A band-filling lower bound for the Kondo lattice model on the square lattice of staggered dimers at n = 1

Spin-½ electrons move on an infinite two-dimensional lattice with sites A and B in each cell. Each site i also has a localized spin ½, labelled i′. Each cell's bonds, with the far end's cell offset in brackets, are of three types:
  α (dimers): A–B, with t = 1
  β (between dimers): B–A(1,0), B–A(0,1), with t = 0.7
  γ (between dimers): B–A(1,1), with t = 0.7
Each site has four bonds.

  H = −Σ_bonds t T_ij + Σ_sites J_K S_i·S_i′,

with T_ij = Σ_σ (c†_iσ c_jσ + h.c.), n_i = n_i↑ + n_i↓ and S_i the spin at i. Here J_K = 3. There is n = 1 electron per site, and e is the ground-state energy per site. How well does Pauli's principle for composite fermions bound e?

Bounds are rounded outwards (lower ones down, upper ones up). Gaps and percentages come from the printed numbers.

All sites are equivalent, so a ground state averaged over lattice symmetries and spin rotations has ⟨n_iσ⟩ = 1/2. Let F_i = (S_i′·σ)c_i, with σ the Pauli matrices, and y = S_i·S_i′. Summed over spin, c†F = 2y and F†F = (3/4)n_i − 2y. The mean anticommutators are 1 for c and 3/4 − 2⟨y⟩ for F, with no cross term, and ⟨y⟩ ≥ −3/4 makes the latter at most 9/4. For any μ and λ, H − (μ − 3λ/4)N is a quadratic form in (c, F), and each level ε of the hopping matrix gives it the block [[ε − μ, 0.75 + λ/2], [0.75 + λ/2, λ]]. Since 0 ≤ A†A ≤ {A, A†} for any sum A of these operators, the matching block of occupations lies between 0 and diag(1, 9/4). Its least energy f is the sum of the negative eigenvalues of that diagonal matrix times the form's block. They solve E² − τE + D = 0, with τ the product's trace and D its determinant. With both spins,
  e ≥ μ − 0.75λ + 2 avg f(ε),
where avg is the mean over the levels.

At wave vector k the levels solve ε² − 2.47 − 2.38 cos k₁ − 2.38 cos k₂ − 1.4 cos(k₁ + k₂) − 0.98 cos(k₁ − k₂) = 0. Let w sum the products of t over the walks of j steps from A to each site. By j:
    1: 1 on B; 0.7 on B(−1,−1), B(−1,0), B(0,−1). Σw² = 2.47.
    2: 2.47 on A; 1.19 on A(−1,0), A(0,−1), A(0,1), A(1,0); 0.7 on A(−1,−1), A(1,1); 0.49 on A(−1,1), A(1,−1). Σw² = 13.2255.
    3: 4.626 on B; 4.095 on B(−1,−1), B(−1,0), B(0,−1); 1.68 on B(0,1), B(1,0); 1.323 on B(−2,−1), B(−1,−2), B(−1,1), B(1,−1); 1.176 on B(−2,0), B(0,−2); 0.7 on B(1,1); 0.49 on B(−2,−2); 0.343 on B(−2,1), B(1,−2). Σw² = 88.084417.
    4: 13.2255 on A; 8.7108 on 4 sites; 6.2902 on A(−1,−1), A(1,1); 5.2528 on A(−1,1), A(1,−1); 2.1021 on 4 sites; 1.666 on 4 sites; 1.1662 on 4 sites; 0.49 on A(−2,−2), A(2,2); 0.2401 on A(−2,2), A(2,−2). Σw² ≈ 647.56.
The moment M_j = avg ε^j is (−1)^j w at the start, and M_2j = Σw². So M_2 = 2.47, M_4 = 13.2255, M_6 = 88.084417 and M_8 ≈ 647.56, and odd ones vanish. Numbers marked ≈ are rounded from exact fractions, which the later steps use.

A site's |t| add up to 3.1, so x = ε/3.1 lies in [−1, 1], and any polynomial p(x) ≤ f there gives a bound. It suffices that p ≤ 0, p ≤ τ and p² − τp + D ≥ 0, which exact root isolation confirms. The mean of x^j is M_j/3.1^j, shown rounded where it is long.
  μ = −0.6, λ = 0.3: τ = ε + 1.275, D = 0.675ε − 1.4175, p = −0.865x² + 1.576x − 0.718, and −0.825 + 2(−0.718 − 0.865 × 247/961) gives e ≥ −2.7057.
  μ = −0.4, λ = 0.2: τ = ε + 0.85, D = 0.45ε − 1.445625, p = 0.175x⁴ − 0.01x³ − 0.904x² + 1.579x − 0.854, and −0.55 + 2(−0.854 − 0.904 × 247/961 + 0.175 × 0.14321) gives e ≥ −2.6726.
  μ = −0.5, λ = 0.2: τ = ε + 0.95, D = 0.45ε − 1.400625, p = −0.086x⁶ − 0.007x⁵ + 0.286x⁴ + 0.018x³ − 0.934x² + 1.52x − 0.801, and −0.65 + 2(−0.801 − 0.934 × 247/961 + 0.286 × 0.14321 − 0.086 × 0.099250) gives e ≥ −2.6673.
For the last, with each entry rounded from its exact value:
ε | τ | D | roots | f | p
−3.1 | −2.150 | −2.796 | −3.063, 0.913 | −3.063 | −3.066
−2.325 | −1.375 | −2.447 | −2.396, 1.021 | −2.396 | −2.397
−1.55 | −0.600 | −2.098 | −1.779, 1.179 | −1.779 | −1.780
−0.775 | 0.175 | −1.749 | −1.238, 1.413 | −1.238 | −1.239
0 | 0.950 | −1.401 | −0.800, 1.750 | −0.800 | −0.801
0.775 | 1.725 | −1.052 | −0.478, 2.203 | −0.478 | −0.478
1.55 | 2.500 | −0.703 | −0.255, 2.755 | −0.255 | −0.256
2.325 | 3.275 | −0.354 | −0.105, 3.380 | −0.105 | −0.105
3.1 | 4.050 | −0.006 | −0.001, 4.051 | −0.001 | −0.004

Upper bounds come from trial states. Uncorrelated sites, filled at random so as to minimize just the on-site terms, have energy −2.25. A Fermi sea among frozen local spins (hardly any net spin) gives e ≤ −1.5826. Separate strips holding 3/4 of the bonds, in matrix-product states of bond dimension 120, give e ≤ −2.4732. A gap is the distance from a lower bound to −2.4732, relative to the energy −2.25 + 2.4732 = 0.2232 gained over the uncorrelated sites.

Higher degrees use longer walks:
highest degree allowed | μ | λ | lower bound | gap | seconds
2 | −0.6 | 0.3 | −2.7057 | 104% | 0.2
4 | −0.4 | 0.2 | −2.6726 | 89% | 0.2
6 | −0.5 | 0.2 | −2.6673 | 87% | 0.2
8 | −0.49 | 0.24 | −2.6624 | 85% | 0.3
12 | −0.48 | 0.23 | −2.6622 | 85% | 0.3
16 | −0.48 | 0.24 | −2.6618 | 84% | 0.5
24 | −0.5 | 0.24 | −2.6616 | 84% | 0.8

Bounding the two parts of H separately gives −1.3179 for the free band (at degree 24) and −2.25 for the on-site term, or −3.5679 together, a gap of 490%. The table's last row closes 83% of that. With λ = 0, which leaves out the identity for F†F, degree 24 gives −2.7061 in place of −2.6616.

Anderson's bound instead spreads one cell of H over equivalent terms of an operator h on the sites A00 B00 A01 A11, numbered from 1, and takes its lowest level over all particle numbers. Sites are named by position, so B10 is site B of cell (1,0). The best weights round to
  h = −T_12 − 1.4 T_23 − 0.7 T_24 + 0.02 S_1·S_1′ + 5.79 S_2·S_2′ + 0.19 S_3·S_3′.
With 0, 1, 2, … electrons the lowest levels are about 0.00, −5.03, −5.345, −5.375, −5.376, −5.375, −5.345, −5.03, 0.00. The proved minimum gives e ≥ −5.3765/2 ≥ −2.6883.
Below, J_K varies, and new upper bounds are from mean-field states or uncorrelated sites.
J_K | separate parts | degree 24 | cluster | upper bound
0.75 | −1.8804 | −1.4693 | −1.8925 | −1.3375
1.5 | −2.4429 | −1.7953 | −2.0296 | −1.3971
3 | −3.5679 | −2.6616 | −2.6883 | −2.4732
6 | −5.8179 | −4.7113 | −4.6985 | −4.5000
12 | −10.3179 | −9.1008 | −9.0966 | −9.0000
The cluster beats the degree-24 bound at J_K = 6 and 12.

Result: −2.6616 ≤ e ≤ −2.4732, a gap of 84%. The lower bound comes from band filling at degree 24, by a separate certificate that is not shown.